The best order of 9 unequal ions in a linear harmonic trap

9 classical particles move on the x axis: 6 of kind A (charge q = 1, trap energy 0.5x²) and 3 of kind B (charge q = 4, trap energy 2x²). A pair at distance r adds qq′/r. Find the order in the ground state, and enclose its energy E₀.

Bounds, including the cost of other orders, are rounded outwards (lower ones down, upper ones up), and the closest rival's energy down and its slack up. Percentages come from the printed bounds.

Clusters first. Write each trap energy as kx²/2. The k total 18, so Lagrange's identity bounds the trap energy below by Σ_pairs kk′r²/36, and each pair can be minimized alone.
pair | number | energy | best r | minimum
AA | 15 | (1/36)r² + 1/r | 2.621 | 0.5724
AB | 18 | (1/9)r² + 4/r | 2.621 | 2.2894
BB | 3 | (4/9)r² + 16/r | 2.621 | 9.1577
So E₀ ≥ 77.26. The sum of a triple's three such pair energies has the minimum (certified as below) AAA 1.9158 (×20), ABA 5.4577 (×45), ABB 14.7159 (×18), BBB 30.6524 (×1). Each pair lies in 7 triples, and dividing the total by 7 gives E₀ ≥ 82.77. The 126 clusters of 4, divided by 21, give 87.76. The 126 clusters of 5, divided by 35, give 91.95.

In a fixed order each pair energy is convex in x′ − x, so it lies above its tangent at trial positions, a constant force qq′/r². The particles then decouple. With G the net force on one from the others, minimizing kx²/2 − Gx gives E ≥ E_trial − Σ (kx − G)²/(2k) for that whole order. Take AAABBBAAA at −3.68, −2.95, −2.31, −1.34, 0, 1.34, 2.31, 2.95, 3.68. For each later particle, a row gives the distance, the pair energy and the force on that particle.
A₁ | 0.73, 1.37, 1.877 | 1.37, 0.73, 0.533 | 2.34, 1.709, 0.731 | 3.68, 1.087, 0.295 | 5.02, 0.797, 0.159 | 5.99, 0.167, 0.028 | 6.63, 0.151, 0.023 | 7.36, 0.136, 0.018
A₂ | 0.64, 1.563, 2.441 | 1.61, 2.484, 1.543 | 2.95, 1.356, 0.46 | 4.29, 0.932, 0.217 | 5.26, 0.19, 0.036 | 5.9, 0.169, 0.029 | 6.63, 0.151, 0.023
A₃ | 0.97, 4.124, 4.251 | 2.31, 1.732, 0.75 | 3.65, 1.096, 0.3 | 4.62, 0.216, 0.047 | 5.26, 0.19, 0.036 | 5.99, 0.167, 0.028
B₄ | 1.34, 11.94, 8.911 | 2.68, 5.97, 2.228 | 3.65, 1.096, 0.3 | 4.29, 0.932, 0.217 | 5.02, 0.797, 0.159
B₅ | 1.34, 11.94, 8.911 | 2.31, 1.732, 0.75 | 2.95, 1.356, 0.46 | 3.68, 1.087, 0.295
B₆ | 0.97, 4.124, 4.251 | 1.61, 2.484, 1.543 | 2.34, 1.709, 0.731
A₇ | 0.64, 1.563, 2.441 | 1.37, 0.73, 0.533
A₈ | 0.73, 1.37, 1.877
particle | G | kx | slack
A₁ | −3.664 | −3.68 | 0.00013
A₂ | −2.872 | −2.95 | 0.0030
A₃ | −2.438 | −2.31 | 0.0082
B₄ | −5.29 | −5.36 | 0.00061
B₅ | 0 | 0 | 0
B₆ | 5.29 | 5.36 | 0.00061
A₇ | 2.438 | 2.31 | 0.0082
A₈ | 2.872 | 2.95 | 0.0030
A₉ | 3.664 | 3.68 | 0.00013
The rows' pair energies sum to 6.147 + 6.845 + 7.525 + 20.735 + 16.115 + 8.317 + 2.293 + 1.37, and the trap adds 34.763. The minimum for AAABBBAAA is therefore in [104.086, 104.111].

trial for AAABBBAAA | lower | upper | gap/E₀
equal spacing 0.9 from −3.6, matched to the equilibrium | 38 | 112 | 71%
equilibrium rounded to 0.1 | 103.1 | 104.2 | 1.1%
equilibrium rounded to 0.01 | 104.086 | 104.111 | 0.024%
equilibrium rounded to 0.001 | 104.10950 | 104.10964 | 0.00013%
Measured from the final upper bound, the cluster bounds leave 26%, 20%, 16% and 12%.

The closest rival, AAAABBBAA, taken at −3.74, −3.03, −2.43, −1.86, −0.95, 0.37, 1.74, 2.82, 3.58, has the unbalanced forces −0.035, 0.007, 0.082, −0.071, 0.025, 0.021, 0.013, −0.04, 0.019, so it can't go below its energy less its slack, 104.360 − 0.008 = 104.352. Certifying all 44 orders (up to reflection) at their equilibria, in interval arithmetic, took 0.1 s. The table has the lowest 14 and the highest two.
rank | order | spacings | E, at least
1 | AAABBBAAA | 0.73, 0.63, 0.98, 1.34, 1.34, 0.98, 0.63, 0.73 | 104.10962
2 | AAAABBBAA | 0.71, 0.60, 0.57, 0.91, 1.32, 1.37, 1.08, 0.76 | 104.359
3 | AAABBABAA | 0.73, 0.63, 0.97, 1.33, 0.89, 0.91, 1.07, 0.76 | 104.394
4 | AAABABBAA | 0.73, 0.63, 0.96, 0.89, 0.88, 1.36, 1.07, 0.76 | 104.449
5 | AABABABAA | 0.76, 1.06, 0.91, 0.88, 0.88, 0.91, 1.06, 0.76 | 104.693
6 | AAAABBABA | 0.71, 0.60, 0.56, 0.91, 1.31, 0.91, 0.95, 1.26 | 104.900
7 | AABAABBAA | 0.76, 1.06, 0.87, 0.51, 0.85, 1.35, 1.07, 0.76 | 104.935
8 | AAABABABA | 0.73, 0.63, 0.96, 0.89, 0.87, 0.90, 0.94, 1.25 | 105.004
9 | AAAABABBA | 0.71, 0.60, 0.56, 0.90, 0.88, 0.88, 1.40, 1.27 | 105.066
10 | AAABBAABA | 0.73, 0.63, 0.97, 1.32, 0.86, 0.53, 0.91, 1.25 | 105.13
11 | AAAAABBBA | 0.71, 0.59, 0.54, 0.53, 0.87, 1.31, 1.42, 1.27 | 105.13
12 | AAABAABBA | 0.72, 0.62, 0.96, 0.85, 0.51, 0.85, 1.39, 1.27 | 105.35
13 | AABABAABA | 0.76, 1.06, 0.91, 0.88, 0.85, 0.52, 0.90, 1.24 | 105.44
14 | AABAABABA | 0.75, 1.05, 0.87, 0.51, 0.84, 0.90, 0.94, 1.25 | 105.50
43 | BAAAAABAB | 0.91, 0.50, 0.47, 0.46, 0.47, 0.81, 0.91, 0.98 | 109.03
44 | BAAAAAABB | 0.91, 0.49, 0.46, 0.45, 0.45, 0.46, 0.81, 1.44 | 109.66
The first equilibrium's energy is at most 104.10963. So 104.10962 ≤ E₀ ≤ 104.10963, and the ground state is AAABBBAAA. Any inequivalent order costs at least 0.24 more, about 0.23% of E₀.